Choosing N-representability conditions beyond P, Q and G: 7 electrons in 6 orbitals of the radical cation of 1,3,5-triazine

C₃H₃N₃⁺, the radical cation of 1,3,5-triazine (SMILES c1ncncn1, with its heavy atoms numbered from the left). Bond lengths in Å: C1–N2, C3–N4, N4–C5, C5–N6, C1–N6 1.31. We keep 7 electrons in 6 localized ROHF/6-31G orbitals of the doublet, and freeze the other 34. Filled in the mean field: 1 = π(C3–N4–C5), 2 = sp(N6), 3 = π(C1–N6–C5). Half filled: 4 = sp(N4). Empty: 5 = π*(N4–C5–N6), 6 = π*(N2–C1–N6).

H = Σ h_pq E_pq + ½ Σ (pq|rs)(E_pq E_rs − δ_qr E_ps), where E_pq = a_p†a_q + b_p†b_q, and a and b annihilate up and down electrons. Our bounds are for this finite model, defined by these rounded integrals, with h_pq = h_qp, (pq|rs) = (qp|rs) = (rs|pq) and all others zero. Repulsion integrals under 6 were replaced by their mean field. All energies are in millihartree.
h11 = −2814, h22 = −3099, h33 = −2877, h44 = −2814, h55 = −2527, h66 = −2031, h13 = −86, h15 = −37, h16 = 83, h24 = −11, h35 = −158, h36 = −294, h56 = −100
(11|11) = 538, (11|22) = 218, (11|33) = 258, (11|44) = 523, (11|55) = 368, (11|66) = 225, (22|22) = 746, (22|33) = 481, (22|44) = 220, (22|55) = 388, (22|66) = 357, (33|33) = 464, (33|44) = 241, (33|55) = 405, (33|66) = 373, (44|44) = 673, (44|55) = 347, (44|66) = 214, (55|55) = 492, (55|66) = 282, (66|66) = 497
(13|13) = 14, (14|14) = 32, (15|15) = 66, (16|16) = 13, (23|23) = 38, (24|24) = 18, (25|25) = 21, (26|26) = 17, (35|35) = 97, (36|36) = 75, (45|45) = 10, (56|56) = 28
(11|13) = 11, (11|15) = 85, (11|16) = −45, (11|24) = 40, (11|35) = −48, (11|36) = 11, (11|56) = −24, (22|15) = −39, (22|24) = −68, (22|35) = 119, (22|36) = 109, (22|56) = 89, (33|13) = 8, (33|15) = −44, (33|16) = 10, (33|24) = −29, (33|35) = 63, (33|36) = 65, (33|56) = 57, (44|13) = 6, (44|15) = 99, (44|16) = −48, (44|24) = 57, (44|35) = −36, (44|36) = 13, (44|56) = −23, (55|13) = 38, (55|15) = −41, (55|16) = −14, (55|35) = −38, (55|36) = 65, (55|56) = 24, (66|13) = −21, (66|15) = −12, (66|16) = 33, (66|24) = −21, (66|35) = 64, (66|36) = −45, (66|56) = 16
(13|15) = −16, (13|35) = −25, (13|36) = 11, (14|45) = 15, (15|16) = −17, (15|24) = 15, (15|35) = 13, (15|36) = −12, (15|56) = −14, (16|24) = −7, (16|35) = 7, (16|36) = −14, (23|25) = 26, (23|26) = 24, (24|35) = −24, (24|36) = −10, (24|56) = −14, (25|26) = 18, (35|36) = 25, (35|56) = 37, (36|56) = 32

How cheaply can we bound the energy E of the lowest doublet to within 1.5? The variational 2-RDM (two-electron reduced density matrix) lower bound, or bootstrap, is a semidefinite program. Its unknowns are the one- and two-body moments (expectation values), and it minimizes ⟨H⟩ under conditions that the true state meets. The moments that it finds, the minimizer, need not be those of any state. They can be taken real, and averaged over spin rotations and the changes of orbitals' signs that leave H unchanged. For an open shell, averaging over rotations makes the program smaller but the bound weaker. We start with the sum rules ⟨N⟩ = 7, ⟨E_pq N⟩ = 7⟨E_pq⟩ and ⟨S²⟩ = ¾, and with ⟨O†O⟩ ≥ 0 for every O that removes two electrons (the P condition), adds two (Q) or moves one (G). At each step we try further conditions, going on to larger ones, up to a limit, if none gains much. We shortlist them by their results, and from that list keep the cheapest that meets the target, or else the cheapest that gains at least two thirds as much as the best.

For orbital 1, say, α1 = a1†a1, β1 = b1†b1, α1′ = 1 − α1, n1 = E11, m1 = 2 − n1, q1 = n1 − 1, S1 is its spin, and z1, s1 and d1 project on zero, single and double occupation. A configuration lists the number of electrons in each orbital. The upper bound comes from a truncated configuration-interaction (CI) trial state, here CISD (up to two electrons moved from 222100), at −13031.17. Its main configurations, with their weights rounded down, are 222100 96.6%, 220120 0.87%, 220102 0.43%, 212200 0.33%, 022120 0.30%, 112210 0.28%. We build several such states with the help of full CI, which is affordable here, and pick one with a small error. Full CI also guides the search, by showing how much is left to gain. Numbers are computed in floating point unless they are called proved. Proved bounds are rounded outwards. Unproved energies and gains can be off by 1 in their last digit, as we round them so that they add up. Working uses the printed numbers, an expectation value given without working uses the unrounded moments, and a 0 may be a small number rounded.

Step 1. P, Q and G give −13041.99, which leaves a gap of 10.82. We show a few of the moments, rounded, in units of 10⁻⁴. We mostly pick ones that differ a lot from the trial state's, or that a test below depends on.
moment | meaning | trial state | minimizer
d5 | π*(N4–C5–N6) doubly occupied | 127 | 205
m1 | holes in π(C3–N4–C5) | 168 | 451
q4 | excess electrons in sp(N4) | 86 | 326
s4 | sp(N4) singly occupied | 9914 | 9673
m2q4 | holes in sp(N6) times excess electrons in sp(N4) | 86 | 207
S3·S4 | spin correlation of π(C1–N6–C5) and sp(N4) | −1 | 66
E51 | an electron from π(C3–N4–C5) to π*(N4–C5–N6) | −307 | −607
Against the trial state, the minimizer changes the terms of H that move no electrons by +20.7. Among the others, it saves most on moving an electron from π(C3–N4–C5) to π*(N4–C5–N6) (−6.4), then a pair from π(C1–N6–C5) to π*(N2–C1–N6) (−5.3), then a pair from π(C3–N4–C5) to π*(N4–C5–N6) (−3.5).

Erdahl's T1 condition is ⟨O†O + OO†⟩ ≥ 0 for any sum O of products of three annihilators. The three-body terms cancel. T2 is like T1, but for products of a creator followed by two annihilators. The negative eigenvalues of the whole T1 matrix, over spin orbitals, add up to −2239 in those units, with most weight on products of the orbitals 135 (12%), 236 (12%), 346 (8%) and 145 (6%). Those of T2 add up to −11294, led by 5†36 (4%), 5†45 (3%), 6†15 (3%) and 5†15 (3%).

To find the numbered tests, we scan thousands of simple inequalities at the minimizer, and pick a few that it breaks, favouring short ones with a large estimated gain.

(1) X = α4 + β4 + β6 − α2′ − 1 takes integer values, so X(X − 1) ≥ 0.
⟨½X(X − 1)⟩ = ⟨1 + 2 α2′ − α4 − β4 − β6 − α2′α4 − α2′β4 − α2′β6 + α4β4 + α4β6 + β4β6⟩ = 10000 + 2(142) − 5163 − 5163 − 175 − 142 − 104 − 64 + 327 + 56 + 91 = −53, which is impossible. The trial state gives 6.7.

(2) The spin of sp(N4) can couple to π(C1–N6–C5) only while that holds one electron, and S3·S4 is −¾ in a singlet and ¼ in a triplet. So S3·S4 ≤ ¼ s3.
⟨¼ s3 − S3·S4⟩ = ¼(44) − 66 = −55, which is impossible. The trial state gives 13.1.

(3) The spin of π*(N4–C5–N6) can't pair fully with π(C3–N4–C5) and sp(N4) at once. They have spin j ≤ 1, and its product with a spin ½ is at least −(j + 1)/2. So S5·(S1 + S4) ≥ −s5.
⟨s5 + S1·S5 + S4·S5⟩ = 108 + (−68) + (−98) = −58, which is impossible. The trial state gives 64. Mixing in 58/122 ≈ 48% of the trial state would repair it, so alone it can close at most that much of the gap.

T2′ extends T2 by letting each of its two squares add its own single annihilators, on any of the same orbitals, to O. Braces limit O to some orbitals. Three sets in braces give the orbitals for each of O's three factors. Doublet or quartet limits O to that spin. We can ask that a few orbitals have a positive reduced density matrix, with only the electron numbers and spins that the other orbitals can complete. Its higher moments are new unknowns, shared with any other condition on those orbitals.
A condition's cost is its number of Lagrange multipliers: one for an equation or inequality, and r(r + 1)/2 for each spin block with r rows, which makes 2034 for P, Q and G. Its least eigenvalue is that of its matrix at the current minimizer, in the moments' units, with a row for each distinct product of operators. Its gain is the rise in the bound when we add it and solve again. A density matrix has a row for each allowed state. Higher moments are chosen to make the least eigenvalue as large as possible, even where kept conditions share them.
To search for good orbitals for a type of condition, we estimate the gains of many choices, solve with up to three of the most promising, and list the best. Other candidates may just take the orbitals of a numbered test. In all we solve with 15 conditions, and list 8.
condition | cost | least eigenvalue | gain
(3) alone | 1 | – | 0.08
(1) alone | 1 | – | 0.15
(2) for every choice of orbitals | 30 | – | 0.18
quartet T2 on {1,3,5,6}†{1,5}{3,5} | 78 | −34 | 0.71
T2 on {4}†{1,3}{1,3,5,6} | 93 | −105 | 0.43
density matrix of {2,4,6} | 104 | −4.6 | 0.21
T1 on {1,3,5,6} | 220 | −94 | 1.68
T2′ on {1,3,5}†{1,5}{3,5} | 423 | −107 | 1.13
We keep T1 on {1,3,5,6}, and the gap falls to 9.14.

Step 2.
moment | meaning | trial state | minimizer
q4 | excess electrons in sp(N4) | 86 | 295
s4 | sp(N4) singly occupied | 9914 | 9700
z3 | π(C1–N6–C5) empty | 142 | 188
S3·S4 | spin correlation of π(C1–N6–C5) and sp(N4) | −1 | 69
E51 | an electron from π(C3–N4–C5) to π*(N4–C5–N6) | −307 | −578

The negative eigenvalues of T1 add up to −1284, led by 236 (25%), 346 (7%), 145 (7%) and 345 (7%). Those of T2 add up to −7092, led by 5†36 (5%), 1†25 (3%), 3†35 (3%) and 5†45 (3%).

(4) W = S3·S5 − S3·S4 vanishes unless π(C1–N6–C5) has an unpaired electron. If only orbital 5 has one too, W ≥ −¾, and if only 4 has, W ≥ −¼. If both have, W is 0 in the quartet and ±½√3 in the doublets. So, rounding down, W ≥ −⅞ s3.
⟨⅞ s3 + S3·S5 − S3·S4⟩ = ⅞(64) + (−49) − 69 = −62, which is impossible. The trial state gives 24.4. So alone it can close at most 62/86.4 ≈ 72% of the gap.

(5) Let T = S2 + S4, the spin of sp(N6) and sp(N4), and R = S − T. They must couple to spin ½, so T·S = ½(S² + T² − R²) is 0 if T² = 0, and otherwise has these ranges: T² = ¾, −¼ to ¾; T² = 2, −½ to 1. So T² − T·S ≥ 0.
⟨T·R⟩ = ⟨S1·S2 + S2·S3 + S2·S5 + S2·S6 + S1·S4 + S3·S4 + S4·S5 + S4·S6⟩ = 8 + (−9) + 13 + 12 + (−5) + 69 + (−33) + 33 = 88
With T·S = T² + T·R, ⟨T² − T·S⟩ = ⟨−T·R⟩ = −88, which is impossible. The trial state gives 20.4. So alone it can close at most 88/108.4 ≈ 81% of the gap.

We solve with 13 conditions, and list 8.
condition | cost | least eigenvalue | gain
(5) alone | 1 | – | 0.34
(4) alone | 1 | – | 0.16
(5) for every choice of orbitals | 15 | – | 0.34
T2′ on {3,5}†{4}{3,5} | 115 | −84 | 0.17
(4) for every choice of orbitals | 120 | – | 0.16
T1 on {2,3,5,6} | 220 | −37 | 1.58
quartet T2 on {1,3,5,6} | 300 | −40 | 1.29
T2 on {1,3,5}†{2,4}{3,5} | 378 | −99 | 0.47
We keep T1 on {2,3,5,6}, and the gap falls to 7.56.

Step 3.
moment | meaning | trial state | minimizer
m1 | holes in π(C3–N4–C5) | 168 | 374
z3 | π(C1–N6–C5) empty | 142 | 176
S2·S4 | spin correlation of sp(N6) and sp(N4) | 0 | −86
S3·S5 | spin correlation of π(C1–N6–C5) and π*(N4–C5–N6) | −19 | −48
E51 | an electron from π(C3–N4–C5) to π*(N4–C5–N6) | −307 | −528

The negative eigenvalues of T1 add up to −987, led by 236 (17%), 346 (10%), 345 (8%) and 146 (7%). Those of T2 add up to −5891, led by 1†25 (4%), 5†45 (4%), 5†36 (4%) and 3†35 (3%).

(6) This tests the amplitude for moving an electron from π(C3–N4–C5) to π(C1–N6–C5) with the T2 operators u = b3†a3a5, v = b1†a3a5 and w = b4†a3a4, writing (u,v) for ⟨u†v + vu†⟩.
(u,u) = ⟨α3β3′α5 + α3′β3α5′⟩ = ⟨α3′ − α3′β3′ − α3′α5 + β3′α5⟩ = 212 − 176 − 157 + 125 = 4
(v,v) = ⟨β1′α3α5 + β1α3′α5′⟩ = ⟨α3′ − β1′α3′ + β1′α5 − α3′α5⟩ = 212 − 50 + 102 − 157 = 107
(w,w) = ⟨α3α4β4′ + α3′α4′β4⟩ = ⟨α4 − α3′α4 + α3′β4 − α4β4⟩ = 5120 − 110 + 147 − 243 = 4914
(u,v) = ⟨b3†b1α3′ − b3†b1α5⟩ = 0 − (−46) = 46
(u,w) = ⟨−a5†b4†b3a4⟩ = −166
(v,w) = ⟨−a5†b4†b1a4⟩ = 364
For O = 18u − 9v + w, (O,O) = 324(4) + 81(107) + 4914 − 324(46) + 36(−166) − 18(364) = −12555, which is impossible. The trial state gives 3793. So alone it can close at most 12555/16348 ≈ 77% of the gap.

Three-positivity is ⟨O†O⟩ ≥ 0 for every O with terms of degree one and three, with the three-body moments as new unknowns.
We solve with 22 conditions, and list 10.
condition | cost | least eigenvalue | gain
(6) alone | 1 | – | 0.29
(6) with any coefficients | 6 | −32 | 0.29
T1 on {3,4,5,6} | 220 | −38 | 0.09
quartet T2 on {2,3,4,5}†{1,4,5}{3,4,5} | 300 | −48 | 0.49
T2 on {3,5}†{2,4}{1,3,5} | 378 | −80 | 0.41
T2′ on {1,3,5}†{4}{1,3,5} | 396 | −95 | 0.61
quartet T2 on {1,2,4,5}†{1,3,4,5}{2,3,4,5} | 820 | −54 | 0.74
density matrix of {1,3,4,5} | 846 | −2.3 | 2.58
T1 on {1,2,3,5,6} | 875 | −19 | 0.79
three-positivity on {3,4,5} | 1094 | −34 | 0.17
We keep the density matrix of {1,3,4,5}, and the gap falls to 4.98.

Step 4.
moment | meaning | trial state | minimizer
d6 | π*(N2–C1–N6) doubly occupied | 54 | 90
S2·S4 | spin correlation of sp(N6) and sp(N4) | 0 | −64
S4·S6 | spin correlation of sp(N4) and π*(N2–C1–N6) | −3 | 46
E51 | an electron from π(C3–N4–C5) to π*(N4–C5–N6) | −307 | −425
E42E53 | electrons from sp(N6) to sp(N4) and from π(C1–N6–C5) to π*(N4–C5–N6) | 583 | 1016
Against the trial state, the minimizer changes the terms of H that move no electrons by +12.8. Among the others, it saves most on moving an electron from π(C3–N4–C5) to π*(N4–C5–N6) (−2.1), then two electrons from sp(N6) and π(C1–N6–C5) to sp(N4) and π*(N4–C5–N6) (−2.1), then an electron from sp(N6) to sp(N4) (−2.1).

The negative eigenvalues of T1 add up to −554, led by 236 (22%), 255 (11%), 346 (9%) and 146 (8%). Those of T2 add up to −3024, led by 1†25 (5%), 5†36 (4%), 2†14 (3%) and 2†25 (3%).

(7) The spin of sp(N4) can couple to π*(N2–C1–N6) only while that holds one electron. So S4·S6 ≤ ¼ s6.
⟨¼ s6 − S4·S6⟩ = ¼(83) − 46 = −25.25, which is impossible. The trial state gives 15.1. So alone it can close at most 25.25/40.35 ≈ 63% of the gap.

We solve with 23 conditions, and list 11.
condition | cost | least eigenvalue | gain
(7) alone | 1 | – | 0.08
(7) for every choice of orbitals | 30 | – | 0.08
T1 on {2,3,4,6} | 220 | −25 | 0.07
T2′ on {4,5,6} | 606 | −29 | 0.06
quartet T2 on {1,3,5,6}†{1,3,5,6}{2,3,5,6} | 820 | −13 | 0.20
T2 on {1,5,6}†{2,4}{1,5,6} | 837 | −46 | 0.33
T1 on {1,2,3,5,6} | 875 | −11 | 0.49
three-positivity on {4,5,6} | 1094 | −19 | 0.07
T2′ on {1,3,5,6}†{1,6}{2,4} | 1126 | −52 | 0.22
T2′ on {1,2,4,6}†{1,2,4}{1,2,4,6} | 2646 | −44 | 0.19
all of T1 | 2695 | −58 | 1.54
We keep all of T1, and the gap falls to 3.44.

Step 5.
moment | meaning | trial state | minimizer
m1 | holes in π(C3–N4–C5) | 168 | 271
m2 | holes in sp(N6) | 104 | 191
s4 | sp(N4) singly occupied | 9914 | 9832
E51 | an electron from π(C3–N4–C5) to π*(N4–C5–N6) | −307 | −425
E53 | an electron from π(C1–N6–C5) to π*(N4–C5–N6) | −131 | −52

The whole T1 matrix has hardly any negative part. The negative eigenvalues of T2 add up to −732, led by 1†25 (8%), 2†15 (4%), 2†13 (3%) and 1†15 (3%).

We solve with 8 conditions, and list 5.
condition | cost | least eigenvalue | gain
T1 on {1,2,3,5,6} | 875 | 0.01 | 0.00
T2′ on {2,4}†{1,3,5}{1,5,6} | 898 | −19 | 0.08
three-positivity on {1,2,3} | 1094 | 1.5 | 0.00
density matrices of {1,3,5,6} and {2,4,5,6} | 1692 | −0.30 | 0.97
T2′ on {1,2,3,4}†{1,3,4,5}{1,3,4,5,6} | 6706 | −20 | 0.58
The last addition has cut the gain of T1 on {1,2,3,5,6} from 0.49 to 0.00. We keep the density matrices of {1,3,5,6} and {2,4,5,6}, and the gap falls to 2.47.

Step 6.
moment | meaning | trial state | minimizer
m2 | holes in sp(N6) | 104 | 195
q4 | excess electrons in sp(N4) | 86 | 172
s4 | sp(N4) singly occupied | 9914 | 9826
E51 | an electron from π(C3–N4–C5) to π*(N4–C5–N6) | −307 | −411
E53 | an electron from π(C1–N6–C5) to π*(N4–C5–N6) | −131 | −55

The negative eigenvalues of T2 add up to −359, led by 1†25 (5%), 2†14 (5%), 1†15 (4%) and 1†14 (4%).

We solve with 9 conditions, and list 7.
condition | cost | least eigenvalue | gain
density matrix of {1,4,5,6} | 846 | −0.29 | 0.72
T2 on {1,3,5,6}†{2,4}{3,5,6} | 1476 | −4.0 | 0.01
three-positivity on {1,4,5,6} | 5732 | −1.7 | 0.40
T2′ on {1,2,3,4}†{1,3,4,5}{1,3,4,5,6} | 6706 | −9.3 | 0.27
T2′ on {1,3,4,5,6} | 10455 | −12 | 0.54
T2′ on {1,2,3,4,5,6}†{3,5,6}{1,2,3,4,5} | 16824 | −22 | 0.51
all of T2 | 27531 | −25 | 0.76
We keep the density matrix of {1,4,5,6}, and the gap falls to 1.75.

Step 7.
moment | meaning | trial state | minimizer
m2 | holes in sp(N6) | 104 | 164
q4 | excess electrons in sp(N4) | 86 | 140
s4 | sp(N4) singly occupied | 9914 | 9857
E51 | an electron from π(C3–N4–C5) to π*(N4–C5–N6) | −307 | −390
E53 | an electron from π(C1–N6–C5) to π*(N4–C5–N6) | −131 | −69
Against the trial state, the minimizer changes the terms of H that move no electrons by +6.77. Among the others, it saves most on moving an electron from π(C3–N4–C5) to π*(N4–C5–N6) (−1.39), then an electron from π(C1–N6–C5) to π*(N4–C5–N6) (−1.26), then two electrons from sp(N6) and π(C1–N6–C5) to sp(N4) and π*(N4–C5–N6) (−1.07).

The negative eigenvalues of T2 add up to −151, led by 2†44 (7%), 3†35 (5%), 2†24 (5%) and 2†34 (4%).

condition | cost | least eigenvalue | gain
quartet T2 | 4095 | −0.95 | 0.00
all of T2 | 27531 | −13 | 0.31
We keep all of T2, and the gap falls to 1.44.

These seven additions cost 34050, and meet the target. Leaving out each addition in turn would lose 0.00, 0.00, 0.21, 0.00, 0.45, 0.27 and 0.31. So all of T1, the costliest that the target can spare, could now be dropped, which would save 2695 and leave a gap of 1.44. For comparison, P, Q and G would leave 4.97 with all of T1 at a cost of 2695, or 1.42 with all of T2′ at a cost of 30201.

For the member of the multiplet with Sz = S, which S₊ annihilates, instead of the average over rotations, P, Q and G alone would cost 5772 and leave an energy gap of 7.66.

For the conditions that we kept, the Lagrange multipliers write H as a constant plus terms with nonnegative expectation values (a sum-of-squares certificate, too long to print). Rounding them and the trial state, checking in exact arithmetic and rounding the result outwards proves −13032.62 ≤ E ≤ −13031.16.
Evaluating the certificate in the trial state shows where the remaining gap is, rounded so as to add up: 0.05 in P, 0.13 in Q, 0.22 in G, 0.14 in the density matrix of {1,3,4,5}, 0.01 in all of T1, 0.26 in the density matrices of {1,3,5,6} and {2,4,5,6}, 0.13 in the density matrix of {1,4,5,6} and 0.50 in all of T2. The other conditions have under 0.01 each. Full CI gives −13032.17, so 1.00 of the gap is the trial state's own error.